The low levels of an electron and 6 charges in a centred square pyramid

Centre 1 (charge 4) is at (0,0,0); centres 2–5 (charge −0.1) are at height z = 0, 4 from the z axis, at azimuths 0°, 90°, 180° and 270°; centre 6 (charge −0.1) is at (0,0,4). They are held fixed. An electron in ℝ³, at distances r₁, …, r₆ from them, has H = −½Δ − 4/r₁ + 0.1/r₂ + … + 0.1/r₆ in atomic units. Which levels lie below −0.605, and in what order?

Bounds are rounded outwards (lower ones down, upper ones up). Gaps come from the printed bounds.

The point group C₄v makes the sites within {2–5} equivalent. Its 5 symmetry sectors are named here by a function that belongs to each, about the centroid, (s) being the invariant one and φ the azimuth; (x,y) is 2-fold. The second level of (s) is called 2(s). One s orbital on each of the 6 sites spans 3×(s), (x,y) and (x²−y²), and the 18 p orbitals span 4×(s), 5×(x,y), (xy), 2×(x²−y²) and (sin 4φ).

Charge 4 alone has shells at −8, −2 and −8/9, and the others add 0.125 at its site. First-order perturbation theory within each shell is uncertified, and its states, described in brackets, needn't resemble the true ones. Matched to each sector's levels by rank, it puts 1(s) (1s) near −7.875, 2(s) (mostly 2p) near −1.880, 1(x,y) (2p) near −1.874, 3(s) (mostly 2s) near −1.871, 4(s) (mostly 3p) near −0.7867, 2(x,y) (mostly 3d) near −0.7727, 1(xy) (3d) near −0.7668, 5(s) (mostly 3s) near −0.7626, 3(x,y) (mostly 3p) near −0.7621, 6(s) (mostly 3d) near −0.7570 and 1(x²−y²) (3d) near −0.7565.

By Birman–Schwinger, the levels below −(1.1)²/2 are as many as the eigenvalues above 1.1 of Σ ZᵢPᵢₙ/n, where Zᵢ is site i's charge and Pᵢₙ projects on its shell n of Sturmians (hydrogen orbitals with exponent 1.1) in the inner product of −½Δ + 0.605. Past shell N, 0 ≤ 1/n ≤ 1/(N+1). The count is largest with 1/(N+1) for the charge 4 and 0 for the negative ones, and smallest the other way round. The larger count is finite once 4/(N+1) < 1.1, from N = 3 on. Interval arithmetic gives these numbers of levels in each sector, and of states in all:
N | (s) | (x,y) | (xy) | (x²−y²) | others | states | time
2 | ≥3 | ≥1 | ≥0 | ≥0 | ≥0 | ≥5 | 20 ms
3 | 6 | 3 | 1 | 1 | 0 | 14 | 40 ms
So exactly 14 states, not counting spin, lie below −0.605.

Moving the exponent from 1.1 until a count changes encloses each level E.
level | N=4 (0.4 s) | N=6 (0.5 s) | N=10 (5.9 s) | functions | last gap/(−E)
1(s) | [−8.0, −7.6] | [−8.00, −7.71] | [−7.97, −7.81] | 378 | 2%
2(s) | [−1.99, −1.80] | [−1.96, −1.84] | [−1.902, −1.868] | 378 | 2%
3(s) | [−1.96, −1.78] | [−1.900, −1.821] | [−1.891, −1.847] | 378 | 2%
4(s) | [−0.855, −0.748] | [−0.816, −0.768] | [−0.799, −0.779] | 378 | 3%
5(s) | [−0.827, −0.725] | [−0.791, −0.745] | [−0.771, −0.755] | 378 | 2%
6(s) | [−0.808, −0.718] | [−0.780, −0.736] | [−0.767, −0.749] | 378 | 2%
1(x,y) | [−1.99, −1.79] | [−1.95, −1.84] | [−1.897, −1.865] | 575 | 2%
2(x,y) | [−0.850, −0.743] | [−0.808, −0.762] | [−0.784, −0.770] | 575 | 2%
3(x,y) | [−0.812, −0.722] | [−0.790, −0.741] | [−0.774, −0.755] | 575 | 3%
1(xy) | [−0.841, −0.738] | [−0.802, −0.758] | [−0.7733, −0.7654] | 257 | 1%
1(x²−y²) | [−0.831, −0.727] | [−0.793, −0.747] | [−0.7638, −0.7552] | 312 | 1%
Of 37 pairs of levels in different sectors, these columns order 18, 18 and 24. N = 10 proves 1(s) < (2(s), 1(x,y), 3(s), not fully ordered) < (4(s), 2(x,y), 3(x,y), 1(xy), 5(s), 6(s), 1(x²−y²), not fully ordered).

The counts are also what Lehmann's method needs. If (H−λ)(H+0.605) is negative on the span of m independent trial functions of a sector, the top m of its counted levels lie above λ. With Ritz's upper bounds, even-tempered s, p, d and f Gaussians of that symmetry give
1(s) in [−7.87530, −7.87498], 2(s) in [−1.88058, −1.88031], 3(s) in [−1.87113, −1.87085], 4(s) in [−0.78796, −0.78711], 5(s) in [−0.7643, −0.7632] and 6(s) in [−0.75854, −0.75765] (231 functions, 33 s);
1(x,y) in [−1.87457, −1.87441], 2(x,y) in [−0.77396, −0.77322] and 3(x,y) in [−0.76342, −0.76260] (216 functions, 61 s);
1(xy) in [−0.76768, −0.76694] (71 functions, 15 s);
1(x²−y²) in [−0.75763, −0.75692] (133 functions, 23 s).
Taking the better of each pair of bounds, 1(s) < 2(s) < 1(x,y) < 3(s) < 4(s) < 2(x,y) < 1(xy) < (5(s), 3(x,y), overlapping) < 6(s) < 1(x²−y²).

The first excitation, to 2(s), costs between 5.99 and 6.00. Among the pairs of levels in different sectors that the first-order estimate orders, these bounds confirm 36 and reverse none.

With all lengths times 1.5, N = 10 gives 1(s) in [−8.00, −7.81], 2(s) in [−1.958, −1.898], 1(x,y) in [−1.957, −1.898], 3(s) in [−1.931, −1.884], 4(s) in [−0.830, −0.804], 2(x,y) in [−0.825, −0.802], 1(xy) in [−0.822, −0.801], 5(s) in [−0.819, −0.794], 3(x,y) in [−0.819, −0.790], 6(s) in [−0.811, −0.785] and 1(x²−y²) in [−0.820, −0.798]. These enclosures don't show that any pair changes order.